Whole electrons as constraints: thionitrous acid (HSNO) as the N–O bond stretches, (8e, 8o)

The model geometry is planar Cs, with these bond lengths in Å: N–S 1.87; N–O 1.16; S–H 1.35. Angles: O–N–S 116°, H–S–N 90°. Dihedral: H–S–N–O 180°. From there N–O is set to r = 1.16, 2.3, 2.9 and 3.7 Å, the pieces moving rigidly. At each point H is the Coulomb Hamiltonian of 8 electrons in the 8 active orbitals of a ¹A′ CASSCF/cc-pVDZ solution, with 12 inner orbitals (10 a′, 2 a″) kept full. This finite model is defined by its integrals in double precision, and its lower bounds say nothing about the continuum.

The active orbitals are rotated to diagonalize their Löwdin population on one side of the bond, A (S, N and H), assigned to A if that exceeds ½, and made natural within each side. At 3.7 Å, A has orbitals 1, 2, 3, 4, 5 and 6 of these (Cs labels):
1 (a′): σ(S–H); S 3p 57%, H 1s 39%
2 (a′): σ(N–S); N 2p 52%, S 3p 45%
3 (a′): N 2p
4 (a″): N 2pπ
5 (a′): σ*(N–S); S 3p 49%, N 2p 41%
6 (a′): σ*(S–H); H 1s 51%, S 3p 38%
7 (a′): O 2p
8 (a″): O 2pπ

E(r) is H's lowest singlet eigenvalue, in millihartree (mEh) from −527.463 hartree, and the stretching energy is E(3.7 Å) − E(1.16 Å). Do the density-matrix lower bounds share out fractions of an electron, and what does it buy to forbid that?

Energy bounds are rounded outwards (lower ones down, upper ones up). The gaps and percentages that follow come from the printed numbers.

⟨H⟩ is linear in the one- and two-electron density matrices (the moments), so its minimum under conditions that every state obeys is a lower bound, here certified in interval arithmetic. The minimizing moments are called the optimum. With annihilators a, occupations n = a†a and their total N, ⟨B†B⟩ ≥ 0 for any linear combination B of monomials aa (D), a†a† (Q) or a†a (G). For aaa (T1) or a†aa (T2), the three-electron terms cancel in ⟨B†B + BB†⟩ ≥ 0. The moments are spin-invariant, and obey the sum rules ⟨X(N − 8)⟩ = ⟨XS_z⟩ = 0 for X = 1 or a†a.

A count K, meaning a sum of occupations with integer coefficients, has integer eigenvalues, so ⟨(K − j)(K − j − 1)⟩ ≥ 0 for every whole j. This cut is linear in the moments. It says that if ⟨K⟩ has the fractional part f, then K's variance is at least f(1 − f), where G only asks for 0.

Full CI gives a numerically exact trial state Ψ, and a stretching energy of 149.224 mEh. Each lower bound below is followed by its gap to the trial energy, as a share of that. N_A counts the active electrons on A, and is listed by its mean and variance (rounded and uncertified).
r | E ≤ | N_A in Ψ | E ≥ by DQG | its N_A | E ≥ by DQG+T1+T2 | its N_A
1.16 Å | −0.458 | 5.768, 0.607 | −8.46 (5.4%) | 5.769, 0.587 | −0.885 (0.29%) | 5.768, 0.605
2.3 Å | 146.015 | 5.986, 0.044 | 131.77 (9.5%) | 5.975, 0.047 | 145.028 (0.66%) | 5.979, 0.045
2.9 Å | 148.151 | 5.999, 0.005 | 137.98 (6.8%) | 5.995, 0.006 | 147.862 (0.19%) | 5.998, 0.005
3.7 Å | 148.766 | 6.000, 0.000 | 139.42 (6.3%) | 5.999, 0.000 | 148.582 (0.12%) | 6.000, 0.000
At 3.7 Å neither optimum clearly breaks the cut for N_A, but other counts can still be too sharp.

At 3.7 Å, Ψ has the leading weights |22110011⟩ 0.943, |20112011⟩ 0.028, |21111011⟩ 0.014, |02110211⟩ 0.010 (digits are occupations), and the mean occupations 1.98, 1.93, 1.00, 1.00, 0.07, 0.02, 1.00, 1.00. The DQG optimum has 1.97, 1.92, 1.00, 1.00, 0.08, 0.03, 1.00, 1.00. A search over coefficients 0 and ±1 now adds, at first one at a time, cuts that are violated by over 0.001 (n with no arrow counts both spins). Each line describes the optimum under the cuts above it, only the first few are shown, and a sum marked ≈ was taken before rounding. From DQG, each line's cut is the best of up to six tried.

From DQG, where E ≥ 139.42:
K = n₃ + n₄ + n₈ − n₂↑ − n₇ has the mean 1.0428 and the variance 0.0310, below 0.0428×0.9572 = 0.0410 (in Ψ, 1.0377 and 0.0394). Imposing ⟨(K − 1)(K − 2)⟩ ≥ 0 gains next to nothing.
K = n₃↑ + n₄↑ + n₇↑ + n₈↑ − n₄↓ − n₇↓ − n₈↓ has the mean 0.5004 and the variance 0.2407, below 0.5004×0.4996 = 0.2500 (in Ψ, 0.5003 and 0.2816). Imposing ⟨K(K − 1)⟩ ≥ 0 gives E ≥ 139.45, with 0.3% of the gap closed so far.

At 2.3 Å, the orbitals are 1 [σ(S–H), a′], 2 [σ(N–S), a′], 3 [N 2pπ, a″], 4 [N 2p, a′], 5 [σ*(N–S), a′], 6 [σ*(S–H), a′], 7 [O 2p, a′] and 8 [O 2pπ, a″], with the first 6 on A. Ψ has the leading weights |22110011⟩ 0.900, |20112011⟩ 0.027, |22100021⟩ 0.024, |21111011⟩ 0.013, and the mean occupations 1.98, 1.92, 1.00, 0.99, 0.07, 0.02, 1.01, 1.00. The DQG optimum has 1.97, 1.91, 1.00, 0.98, 0.09, 0.03, 1.02, 1.00.

From DQG, where E ≥ 131.77:
K = n₁ + n₂ + n₄ + n₅↓ + n₆ + n₇ − n₃ − n₈ has the mean 3.9564 and the variance 0.0359, below 0.9564×0.0436 = 0.0417 (in Ψ, 3.9632 and 0.0374). Imposing ⟨(K − 3)(K − 4)⟩ ≥ 0 gains next to nothing.
K = n₁↑ + n₄↑ + n₆↑ has the mean 1.4909 and the variance 0.2482, below 0.4909×0.5091 = 0.2499 (in Ψ, 1.4946 and 0.2505). Imposing ⟨(K − 1)(K − 2)⟩ ≥ 0 gains next to nothing.

The lower bounds after up to 38 such cuts each (at most 12 a round), with the share of each gap that the cut for N_A alone closes, and that all of them close (– if the search found none violated by over 0.001 at the start, or there was no gap):
r | DQG and cuts | N_A alone | all cuts | DQG+T1+T2 and cuts | N_A alone | all cuts
1.16 Å | −8.37 (5.3%) | – | 1.1% | −0.885 (0.29%) | – | –
2.3 Å | 131.80 (9.5%) | – | 0.2% | 145.028 (0.66%) | – | –
2.9 Å | 138.03 (6.8%) | – | 0.5% | 147.862 (0.19%) | – | –
3.7 Å | 139.54 (6.2%) | – | 1.3% | 148.582 (0.12%) | – | –

At 3.7 Å, DQG with cuts (13 s, the whole search included) is still looser than DQG+T1+T2 without (5.5 s). In this orbital space the stretching energy is at least 139.42 − (−0.458) = 139.878 mEh by DQG, and at least 148.582 − (−0.458) = 149.04 by DQG+T1+T2.